# Aronszajn's intermediate Hamiltonians, which keep a few squares of a positive perturbation: one N–H σ bond and one unpaired electron of Cl···H···N=CH₂ with H1 1.98 Å from Cl and 1.06 Å from N

The reacting complex Cl···H···N=CH₂, with H1 1.98 Å from Cl and 1.06 Å from N, in a straight line. We keep 3 electrons in 3 localized ROHF/cc-pVDZ orbitals of the doublet, and freeze the other 30. Filled in the mean field: 1 = σ(H1–N). Half filled: 2 = p(Cl). Empty: 3 = σ*(H1–N). The exchange integrals (pq|pq) listed below are rounded up, to keep the repulsion positive.

H = Σ h_pq E_pq + ½ Σ (pq|rs) (E_pq E_rs − δ_qr E_ps), where E_pq = a†_p↑ a_q↑ + a†_p↓ a_q↓. It is defined by these rounded integrals, in units of 10 millihartree, with h_pq = h_qp and (pq|rs) = (qp|rs) = (rs|pq). Any others are zero.
h11 = −175, h22 = −106, h33 = −82, h12 = 3, h13 = −2, h23 = −8
(11|11) = 72, (11|22) = 26, (11|33) = 66, (22|22) = 51, (22|33) = 28, (33|33) = 67
(12|12) = 3, (13|13) = 17, (23|23) = 3
(11|12) = −8, (11|13) = −2, (11|23) = 5, (22|12) = 5, (22|13) = 3, (22|23) = −5, (33|12) = −6, (33|23) = 5
(12|13) = 3, (12|23) = −2, (13|23) = −3

Proved bounds are rounded outwards, and the gaps between them come from the printed numbers. Means, estimates and other approximate numbers below are rounded one at a time, so a list of them can miss its exact total in the last digit, and one that shows as zero may just be small.

Let E be the lowest energy of 3 electrons in a doublet. The plan is to write H = B + V, where B's spectrum is known and V is positive, and then to keep just enough of V. We use the whole space to decide what to keep. But the proof needs V's action on only a few states, so it also works when there are infinitely many, provided that B has only finitely many levels, and no continuum, below E. Write n1 = E_11, T12 = E_12 + E_21 and so on.

## A trial state

H is small enough to diagonalize numerically, so we use the ground state and its energy to choose a short trial state, allowing up to nine configurations and 30 determinants in all. For an upper bound, mix these configurations, where |2↑0⟩ means a†_1↑ a†_1↓ a†_2↑ acting on the vacuum, and so on:
φ1 = |2↑0⟩
φ2 = |0↑2⟩
φ3 = |02↑⟩
φ4 = |↑↑↓⟩ − 2|↑↓↑⟩ + |↓↑↑⟩
φ5 = |↑02⟩
The determinant |2↑0⟩ has the energy −2·175 − 106 + 72 + 2·26 − 3 = −335. By the Slater–Condon rules, the lower triangle of ⟨φi|H + 335|φj⟩ is
φ1: 0
φ2: 17, 185
φ3: −3, 8, 145
φ4: 6, −6, −15, 468
φ5: 3, −6, 2, 6, 178
Take ψ = 200 φ1 − 19 φ2 + 5 φ3 − 3 φ4 − 4 φ5. Then ⟨ψ|H + 335|ψ⟩ = −72332 and ⟨ψ|ψ⟩ = 40456, so E ≤ −335 − 72332/40456 ≤ −336.78.

## Choosing the solvable part

Taking V to be the whole repulsion would leave a lowest energy of about −459, which is far too low. So put only the repulsion of the density's fluctuation into V. That is ½ Σ (pq|rs) δE_pq δE_rs, with each δE measured from its mean in φ1, and an exact Cholesky factorization shows that it is a sum of squares. What it leaves of H is
−221.5 − 51 n1 − 31.5 n2 + 34.5 n3 − 5 T12 − T13 − 4.5 T23
Squaring a_p ± a_q and its adjoint bounds each ±T_pq by n_p + n_q, by 4 − n_p − n_q, and so by 2. Use the first if φ1 has fewer than two electrons in p and q, the second if it has more, and otherwise 2. Putting those squares into V too leaves
B = −243.5 − 46 n1 − 31 n2 + 30 n3

From here on, measure energies from −335, so that the upper bound from ψ is −1.78. With the occupations written in a row, the lowest of B's 8 doublet levels are
−31.5 for 210, −16.5 for 120, 29.5 for 201, 44.5 for 111 (two states), 59.5 for 021
Each square that we keep will have rank one, so adding it to B can lift only one level past a given energy. So a tight bound needs a square for each level of B below E. If no level lies between E and the energy of ψ, that is two squares.

## Keeping one square

Since V = H − B is positive, the Cauchy–Schwarz inequality gives V ≥ V|ψ⟩⟨ψ|V/⟨ψ|V|ψ⟩. More generally, for several states u,
V ≥ Σ V|u_j⟩ (S⁻¹)_jk ⟨u_k|V, with S_jk = ⟨u_j|V|u_k⟩,
because the difference is (1 − R)† V (1 − R), for R = Σ |u_j⟩ (S⁻¹)_jk ⟨u_k|V. Call B plus the right-hand side H′. It acts on each u just as H does, so it is best to start with a good trial state.
For the normalized ψ, V has a mean of about 28.1, and Vψ has a length of about 31.7, with 87% of its weight on 210 and 13% on 012, leaving out any smaller parts.

The lowest levels of H′ are now about −16.50, −1.84 and 29.59. In its lowest state, the part of V that has been left out has a mean of about 64.48.

## The second square

Let w be the lowest state of H′, normalized, and V′ the part of V that is left out. Adding a state χ to the u raises the energy of w by ⟨χ|V′|w⟩²/⟨χ|V′|χ⟩, but the lowest level can't rise past the present second one. For each new square, we evaluate that formula for every configuration of up to six determinants that the u don't already span. The leading candidates are those in the top three, either by that formula or by their weight in w. Here are the leading candidates out of 8 configurations, with computed values.

|2↑0⟩: weight 0.000 in w, raises its energy by 0.17, new lowest level −16.38
|↑20⟩: weight 1.000 in w, raises its energy by 64.48, new lowest level −1.84
|↑↓↑⟩ − |↓↑↑⟩: weight 0.000 in w, raises its energy by 2.44, new lowest level −15.19
2|↑↑↓⟩ − |↑↓↑⟩ − |↓↑↑⟩: weight 0.000 in w, raises its energy by 1.77, new lowest level −15.60
|0↑2⟩: weight 0.000 in w, raises its energy by 0.13, new lowest level −16.41

Take χ1 = |↑20⟩. For the normalized χ1, V has a mean of about 64.5, and Vχ1 has a length of about 66.4, with 94% of its weight on 120 and 4.4% on 111, leaving out any smaller parts.

The lowest levels of H′ are now about −1.84, 29.30 and 33.64. In its lowest state, the part of V that has been left out has a mean of about 0.11.
The lowest level is now within about 12% of the upper bound, which is our rule for stopping.

## Proving the bound

Completing squares in two different orders shows that the number of levels of H′ below L is the number of levels of B below L, less the number of negative eigenvalues of the Weinstein–Aronszajn matrix
W_jk = S_jk + ⟨u_j|V (B − L)⁻¹ V|u_k⟩.
Take L = −1.85, which has two levels of B below it. With the states as written, and not normalized, the lower triangle of W is about
ψ: −569
χ1: −258, −214
Gaussian elimination in exact arithmetic, on the unrounded matrix, gives pivots of about −569 and −97, of which two are negative. So H′ has no level below L, and E ≥ −335 − 1.85 = −336.85.

## Result

So −336.85 ≤ E ≤ −336.78 is proved for this Hamiltonian. The window is 0.07 wide (about 0.70 millihartree), against the 1.78 by which the upper bound lies below the mean-field determinant. Diagonalizing in floating point gives E ≈ −336.81, which isn't part of the proof.

# The same method for one N–H σ bond and one unpaired electron of Cl···H···N=CH₂ with H1 2.57 Å from Cl and 1.03 Å from N

The reacting complex Cl···H···N=CH₂, with H1 2.57 Å from Cl and 1.03 Å from N, in a straight line. We keep 3 electrons in 3 localized ROHF/cc-pVDZ orbitals of the doublet, and freeze the other 30. Filled in the mean field: 1 = σ(H1–N). Half filled: 2 = p(Cl). Empty: 3 = σ*(H1–N). The exchange integrals (pq|pq) listed below are rounded up, to keep the repulsion positive.

H = Σ h_pq E_pq + ½ Σ (pq|rs) (E_pq E_rs − δ_qr E_ps), where E_pq = a†_p↑ a_q↑ + a†_p↓ a_q↓. It is defined by these rounded integrals, in units of 10 millihartree, with h_pq = h_qp and (pq|rs) = (qp|rs) = (rs|pq). Any others are zero.
h11 = −174, h22 = −95, h33 = −79, h12 = 2, h13 = 2, h23 = −4
(11|11) = 76, (11|22) = 19, (11|33) = 68, (22|22) = 54, (22|33) = 21, (33|33) = 67
(12|12) = 1, (13|13) = 17, (23|23) = 1
(11|12) = −3, (11|13) = −5, (11|23) = 3, (22|12) = 2, (22|13) = 3, (22|23) = −3, (33|12) = −3, (33|13) = −2, (33|23) = 3
(12|13) = 1, (13|23) = −1

Let E be the lowest energy of 3 electrons in a doublet.

## A trial state

H is small enough to diagonalize numerically, so we use the ground state and its energy to choose a short trial state, allowing up to nine configurations and 30 determinants in all. For an upper bound, mix these configurations, where |2↑0⟩ means a†_1↑ a†_1↓ a†_2↑ acting on the vacuum, and so on:
φ1 = |2↑0⟩
φ2 = |0↑2⟩
φ3 = |↑20⟩
φ4 = |20↑⟩
The determinant |2↑0⟩ has the energy −2·174 − 95 + 76 + 2·19 − 1 = −330. By the Slater–Condon rules, the lower triangle of ⟨φi|H + 330|φj⟩ is
φ1: 0
φ2: 17, 185
φ3: −1, 1, 57
φ4: 1, −1, 0, 98
Take ψ = 100 φ1 − 9 φ2 + 2 φ3 − φ4. Then ⟨ψ|H + 330|ψ⟩ = −15943 and ⟨ψ|ψ⟩ = 10086, so E ≤ −330 − 15943/10086 ≤ −331.58.

## Choosing the solvable part

Taking V to be the whole repulsion would leave a lowest energy of about −444, which is far too low. So put only the repulsion of the density's fluctuation into V. That is ½ Σ (pq|rs) δE_pq δE_rs, with each δE measured from its mean in φ1, and an exact Cholesky factorization shows that it is a sum of squares. What it leaves of H is
−217 − 50 n1 − 31 n2 + 35.5 n3 − T12 − 1.5 T13 − 1.5 T23
Squaring a_p ± a_q and its adjoint bounds each ±T_pq by n_p + n_q, by 4 − n_p − n_q, and so by 2. Use the first if φ1 has fewer than two electrons in p and q, the second if it has more, and otherwise 2. Putting those squares into V too leaves
B = −224 − 49 n1 − 31.5 n2 + 34 n3

From here on, measure energies from −330, so that the upper bound from ψ is −1.58. With the occupations written in a row, the lowest of B's 8 doublet levels are
−23.5 for 210, −6 for 120, 42 for 201, 59.5 for 111 (two states), 77 for 021
Each square that we keep will have rank one, so adding it to B can lift only one level past a given energy. So a tight bound needs a square for each level of B below E. If no level lies between E and the energy of ψ, that is two squares.

## Keeping one square

For the normalized ψ, V has a mean of about 20.6, and Vψ has a length of about 25.6, with 73% of its weight on 210 and 26% on 012, leaving out any smaller parts.

The lowest levels of H′ are now about −6.01, −1.61 and 42.02. In its lowest state, the part of V that has been left out has a mean of about 62.99.

## The second square

Here are the leading candidates out of 8 configurations, with computed values.

|2↑0⟩: weight 0.001 in w, raises its energy by 4.64, new lowest level −2.24
|↑20⟩: weight 0.999 in w, raises its energy by 62.99, new lowest level −1.61
|02↑⟩: weight 0.000 in w, raises its energy by 0.81, new lowest level −5.60
|0↑2⟩: weight 0.000 in w, raises its energy by 0.02, new lowest level −5.99

Take χ1 = |↑20⟩. For the normalized χ1, V has a mean of about 63.0, and Vχ1 has a length of about 63.9, with 97% of its weight on 120 and 1.6% on 021, leaving out any smaller parts.

The lowest levels of H′ are now about −1.61, 42.02 and 50.58. In its lowest state, the part of V that has been left out has a mean of about 0.03.
The lowest level is now within about 12% of the upper bound, which is our rule for stopping.

## Proving the bound

Take L = −1.62, which has two levels of B below it. With the states as written, and not normalized, the lower triangle of W is about
ψ: −74.7
χ1: −129, −842
Gaussian elimination in exact arithmetic, on the unrounded matrix, gives pivots of about −75 and −619, of which two are negative. So H′ has no level below L, and E ≥ −330 − 1.62 = −331.62.

## Result

So −331.62 ≤ E ≤ −331.58 is proved for this Hamiltonian. The window is 0.04 wide (about 0.40 millihartree), against the 1.58 by which the upper bound lies below the mean-field determinant. Diagonalizing in floating point gives E ≈ −331.60, which isn't part of the proof.

# The same method for 4 electrons in 4 orbitals of [HC≡C···CH₃···SH]⁻ with C1 2.72 Å from C5 and 1.91 Å from S

The reacting complex [HC≡C···CH₃···SH]⁻, with C1 2.72 Å from C5 and 1.91 Å from S, in a straight line. Bond lengths in Å: C1–H4 1.08. We keep 4 electrons in 4 localized RHF/6-31G* orbitals, and freeze the other 36. Filled in the mean field: 1 = σ(C1–H4), 2 = sp(C5). Empty: 3 = σ*(C1–S), 4 = σ*(C1–H4). The exchange integrals (pq|pq) listed below are rounded up, to keep the repulsion positive.

H = Σ h_pq E_pq + ½ Σ (pq|rs) (E_pq E_rs − δ_qr E_ps), where E_pq = a†_p↑ a_q↑ + a†_p↓ a_q↓. It is defined by these rounded integrals, in units of 10 millihartree, with h_pq = h_qp and (pq|rs) = (qp|rs) = (rs|pq). Any others are zero.
h11 = −171, h22 = −126, h33 = −74, h44 = −79, h12 = −2, h13 = 3, h14 = −1, h23 = −2
(11|11) = 71, (11|22) = 24, (11|33) = 42, (11|44) = 64, (22|22) = 61, (22|33) = 21, (22|44) = 23, (33|33) = 50, (33|44) = 41, (44|44) = 64
(12|12) = 1, (13|13) = 3, (14|14) = 16, (23|23) = 2, (24|24) = 1, (34|34) = 3
(11|12) = −1, (11|23) = −2, (11|24) = −1, (22|12) = 1, (22|13) = −2, (22|23) = 6, (22|24) = 1, (22|34) = −1, (33|12) = −1, (33|13) = 1, (33|14) = 10, (33|23) = −3, (44|12) = −1, (44|14) = −2, (44|23) = −2
(13|34) = 2, (14|23) = −1

Let E be the lowest energy of 4 electrons in a singlet.

## A trial state

H is small enough to diagonalize numerically, so we use the ground state and its energy to choose a short trial state, allowing up to nine configurations and 30 determinants in all. For an upper bound, mix these configurations, where |↑2↓0⟩ means a†_1↑ a†_2↑ a†_2↓ a†_3↓ acting on the vacuum, and so on:
φ1 = |2200⟩
φ2 = |0202⟩
φ3 = |0220⟩
φ4 = |↑2↓0⟩ − |↓2↑0⟩
φ5 = |2↑0↓⟩ − |2↓0↑⟩
φ6 = |2020⟩
φ7 = |↑↑↓↓⟩ − |↑↓↑↓⟩ − |↓↑↓↑⟩ + |↓↓↑↑⟩
The determinant |2200⟩ has the energy −2·171 − 2·126 + 71 + 61 + 4·24 − 2·1 = −368. By the Slater–Condon rules, the lower triangle of ⟨φi|H + 368|φj⟩ is
φ1: 0
φ2: 16, 173
φ3: 3, 3, 159
φ4: −2, 0, 0, 128
φ5: −2, 0, 0, 0, 150
φ6: 2, 0, 1, 0, 0, 161
φ7: −4, −4, 0, 0, −2, −4, 588
Take ψ = 200 φ1 − 18 φ2 − 3 φ3 + 3 φ4 + 3 φ5 − 2 φ6 + φ7. Then ⟨ψ|H + 368|ψ⟩ = −65099 and ⟨ψ|ψ⟩ = 40377, so E ≤ −368 − 65099/40377 ≤ −369.61.

## Choosing the solvable part

Taking V to be the whole repulsion would leave a lowest energy of about −594, which is far too low. So put only the repulsion of the density's fluctuation into V. That is ½ Σ (pq|rs) δE_pq δE_rs, with each δE measured from its mean in φ1, and an exact Cholesky factorization shows that it is a sum of squares. What it leaves of H is
−360 − 26.5 n1 + 11.5 n2 + 23 n3 + 53 n4 − 2 T12 − 1.5 T13 − T14 + 4.5 T23 − 0.5 T24 − 2 T34
Squaring a_p ± a_q and its adjoint bounds each ±T_pq by n_p + n_q, by 4 − n_p − n_q, and so by 2. Use the first if φ1 has fewer than two electrons in p and q, the second if it has more, and otherwise 2. Putting those squares into V too leaves
B = −383 − 24.5 n1 + 13.5 n2 + 21 n3 + 51 n4

From here on, measure energies from −368, so that the upper bound from ψ is −1.61. With the occupations written in a row, the lowest of B's 20 singlet levels are
−37 for 2200, −29.5 for 2110, −22 for 2020, 0.5 for 2101, 8 for 2011, 8.5 for 1210
Each square that we keep will have rank one, so adding it to B can lift only one level past a given energy. So a tight bound needs a square for each level of B below E. If no level lies between E and the energy of ψ, that is three squares.

## Keeping one square

For the normalized ψ, V has a mean of about 34.1, and Vψ has a length of about 36.9, with 91% of its weight on 2200 and 8.2% on 0202, leaving out any smaller parts.

The lowest levels of H′ are now about −29.50, −22.00 and −1.68. In its lowest state, the part of V that has been left out has a mean of about 77.49.

## The second square

Here are the leading candidates out of 20 configurations, with computed values.

|2200⟩: weight 0.000 in w, raises its energy by 0.15, new lowest level −29.44
|2↑↓0⟩ − |2↓↑0⟩: weight 1.000 in w, raises its energy by 77.49, new lowest level −22.22
|2020⟩: weight 0.000 in w, raises its energy by 0.89, new lowest level −29.47
|0202⟩: weight 0.000 in w, raises its energy by 0.00, new lowest level −29.50
|0↑↓2⟩ − |0↓↑2⟩: weight 0.000 in w, raises its energy by 2.57, new lowest level −27.98

Take χ1 = |2↑↓0⟩ − |2↓↑0⟩. For the normalized χ1, V has a mean of about 77.5, and Vχ1 has a length of about 81.1, with 91% of its weight on 2110, 3.9% on 0112, 2.5% on 2020 and 2.0% on 1111, leaving out any smaller parts.

The lowest levels of H′ are now about −22.22, −1.69 and 0.50. In its lowest state, the part of V that has been left out has a mean of about 175.04.

## The third square

|2200⟩: weight 0.000 in w, raises its energy by 5.57, new lowest level −19.07
|2020⟩: weight 0.968 in w, raises its energy by 175.03, new lowest level −1.70
2|↑↑↓↓⟩ − |↑↓↑↓⟩ − |↑↓↓↑⟩ − |↓↑↑↓⟩ − |↓↑↓↑⟩ + 2|↓↓↑↑⟩: weight 0.000 in w, raises its energy by 0.00, new lowest level −22.22
|↑02↓⟩ − |↓02↑⟩: weight 0.000 in w, raises its energy by 2.66, new lowest level −21.51

Take χ2 = |2020⟩. For the normalized χ2, V has a mean of about 183.0, and Vχ2 has a length of about 185.9, with 97% of its weight on 2020 and 1.7% on 1021, leaving out any smaller parts.

The lowest levels of H′ are now about −1.70, 0.50 and 7.93. In its lowest state, the part of V that has been left out has a mean of about 0.86.
The lowest level is now within about 12% of the upper bound, which is our rule for stopping.

## Proving the bound

Take L = −1.7, which has three levels of B below it. With the states as written, and not normalized, the lower triangle of W is about
ψ: −668
χ1: −187, −279
χ2: −619, 194, −1457
Gaussian elimination in exact arithmetic, on the unrounded matrix, gives pivots of about −668, −227 and −288, of which three are negative. So H′ has no level below L, and E ≥ −368 − 1.7 = −369.7.

## Result

So −369.70 ≤ E ≤ −369.61 is proved for this Hamiltonian. The window is 0.09 wide (about 0.90 millihartree), against the 1.61 by which the upper bound lies below the mean-field determinant. Diagonalizing in floating point gives E ≈ −369.64, which isn't part of the proof.

# The same method for 5 electrons in 5 orbitals of Co(CH₃)₃⁻ with its Co–C10 bond stretched to 4.05 Å

Co(CH₃)₃⁻, trigonal planar at the metal, with its Co–C10 bond stretched from 2.00 to 4.05 Å. Its heavy atoms lie in the xz plane. Bond lengths in Å: C10–H12 1.10. We keep 5 electrons in 5 localized ROHF/def2-SVP orbitals of the quartet, and freeze the other 50. Filled in the mean field: 1 = σ(C10–H12). Half filled: 2 = dyz(Co), 3 = d(Co), 4 = dxz(Co). Empty: 5 = σ*(C10–H12). The exchange integrals (pq|pq) listed below are rounded up, to keep the repulsion positive.

H = Σ h_pq E_pq + ½ Σ (pq|rs) (E_pq E_rs − δ_qr E_ps), where E_pq = a†_p↑ a_q↑ + a†_p↓ a_q↓. It is defined by these rounded integrals, in units of 5 millihartree, with h_pq = h_qp and (pq|rs) = (qp|rs) = (rs|pq). Any others are zero.
h11 = −288, h22 = −503, h33 = −506, h44 = −489, h55 = −118, h15 = −3, h24 = 1
(11|11) = 135, (11|22) = 24, (11|33) = 24, (11|44) = 24, (11|55) = 124, (22|22) = 196, (22|33) = 181, (22|44) = 176, (22|55) = 24, (33|33) = 197, (33|44) = 177, (33|55) = 24, (44|44) = 185, (44|55) = 24, (55|55) = 125
(15|15) = 30, (23|23) = 8, (24|24) = 8, (34|34) = 8
(11|15) = −1, (22|15) = 1, (22|24) = −1, (33|15) = 1, (44|15) = 1, (44|24) = −1, (55|15) = 1

Let E be the lowest energy of 5 electrons in a quartet.

## A trial state

H is small enough to diagonalize numerically, so we use the ground state and its energy to choose a short trial state, allowing up to nine configurations and 30 determinants in all. For an upper bound, mix these configurations, where |2↑↑↑0⟩ means a†_1↑ a†_1↓ a†_2↑ a†_3↑ a†_4↑ acting on the vacuum, and so on:
φ1 = |2↑↑↑0⟩
φ2 = |0↑↑↑2⟩
The determinant |2↑↑↑0⟩ has the energy −2·288 − 503 − 506 − 489 + 135 + 2·24 + 2·24 + 2·24 + 181 + 176 + 177 − 8 − 8 − 8 = −1285. By the Slater–Condon rules, the lower triangle of ⟨φi|H + 1285|φj⟩ is
φ1: 0
φ2: 30, 330
Take ψ = 100 φ1 − 9 φ2. Then ⟨ψ|H + 1285|ψ⟩ = −27270 and ⟨ψ|ψ⟩ = 10081, so E ≤ −1285 − 27270/10081 ≤ −1287.70.

## Choosing the solvable part

Taking V to be the whole repulsion would leave a lowest energy of about −2292, which is far too low. So put only the repulsion of the density's fluctuation into V. That is ½ Σ (pq|rs) δE_pq δE_rs, with each δE measured from its mean in φ1, and an exact Cholesky factorization shows that it is a sum of squares. What it leaves of H is
−1237 − 28.5 n1 − 8 n2 − 9.5 n3 − 3.5 n4 + 124.5 n5 − 2 T15
Squaring a_p ± a_q and its adjoint bounds each ±T_pq by n_p + n_q, by 4 − n_p − n_q, and so by 2. Use the first if φ1 has fewer than two electrons in p and q, the second if it has more, and otherwise 2. Putting those squares into V too leaves
B = −1241 − 28.5 n1 − 8 n2 − 9.5 n3 − 3.5 n4 + 124.5 n5

From here on, measure energies from −1285, so that the upper bound from ψ is −2.70. With the occupations written in a row, the lowest of B's 24 quartet levels are
−34 for 21110, −15 for 11210, −13.5 for 12110, −9 for 11120, 94 for 21101, 98.5 for 20111, 100 for 21011
Each square that we keep will have rank one, so adding it to B can lift only one level past a given energy. So a tight bound needs a square for each level of B below E. If no level lies between E and the energy of ψ, that is four squares.

## Keeping one square

For the normalized ψ, V has a mean of about 28.8, and Vψ has a length of about 39.8, with 61% of its weight on 21110 and 38% on 01112, leaving out any smaller parts.

The lowest levels of H′ are now about −15.00, −13.50 and −9.00. In its lowest state, the part of V that has been left out has a mean of about 169.00.

## The second square

Here are the leading candidates out of 24 configurations, with computed values.

|2↑↑↑0⟩: weight 0.000 in w, raises its energy by 0.00, new lowest level −15.00
|2↑↑0↑⟩: weight 0.000 in w, raises its energy by 0.00, new lowest level −15.00
|↑↑2↑0⟩: weight 1.000 in w, raises its energy by 169.00, new lowest level −13.50
|0↑2↑↑⟩: weight 0.000 in w, raises its energy by 0.01, new lowest level −15.00

Take χ1 = |↑↑2↑0⟩. For the normalized χ1, V has a mean of about 169.0, and Vχ1 has a length of about 169.0, with 99.996% of its weight on 11210, leaving out any smaller parts.

The lowest levels of H′ are now about −13.50, −9.00 and −2.72. In its lowest state, the part of V that has been left out has a mean of about 168.50.

## The third square

|2↑↑↑0⟩: weight 0.000 in w, raises its energy by 0.00, new lowest level −13.50
|2↑↑0↑⟩: weight 0.000 in w, raises its energy by 0.00, new lowest level −13.50
|↑2↑↑0⟩: weight 1.000 in w, raises its energy by 168.50, new lowest level −9.00
|↑↑↑20⟩: weight 0.000 in w, raises its energy by 0.01, new lowest level −13.50
|02↑↑↑⟩: weight 0.000 in w, raises its energy by 0.01, new lowest level −13.50

Take χ2 = |↑2↑↑0⟩. For the normalized χ2, V has a mean of about 168.5, and Vχ2 has a length of about 168.5, with 99.99% of its weight on 12110, leaving out any smaller parts.

The lowest levels of H′ are now about −9.00, −2.72 and 94.00. In its lowest state, the part of V that has been left out has a mean of about 162.99.

## The fourth square

|2↑↑↑0⟩: weight 0.000 in w, raises its energy by 0.00, new lowest level −9.00
|2↑↑0↑⟩: weight 0.000 in w, raises its energy by 0.00, new lowest level −9.00
|↑↑↑20⟩: weight 1.000 in w, raises its energy by 162.99, new lowest level −2.72
|02↑↑↑⟩: weight 0.000 in w, raises its energy by 0.00, new lowest level −9.00
|0↑↑2↑⟩: weight 0.000 in w, raises its energy by 0.01, new lowest level −9.00

Take χ3 = |↑↑↑20⟩. For the normalized χ3, V has a mean of about 163.0, and Vχ3 has a length of about 163.0, with 99.99% of its weight on 11120, leaving out any smaller parts.

The lowest levels of H′ are now about −2.72, 94.00 and 98.50. In its lowest state, the part of V that has been left out has a mean of about 0.01.
The lowest level is now within about 12% of the upper bound, which is our rule for stopping.

## Proving the bound

Take L = −2.73, which has four levels of B below it. With the states as written, and not normalized, the lower triangle of W is about
ψ: −56.1
χ1: 0, −2159
χ2: 0, 0, −2468
χ3: 0, 0, 40.6, −4075
Gaussian elimination in exact arithmetic, on the unrounded matrix, gives pivots of about −56, −2159, −2468 and −4074, of which four are negative. So H′ has no level below L, and E ≥ −1285 − 2.73 = −1287.73.

## Result

So −1287.73 ≤ E ≤ −1287.70 is proved for this Hamiltonian. The window is 0.03 wide (about 0.15 millihartree), against the 2.7 by which the upper bound lies below the mean-field determinant. Diagonalizing in floating point gives E ≈ −1287.72, which isn't part of the proof.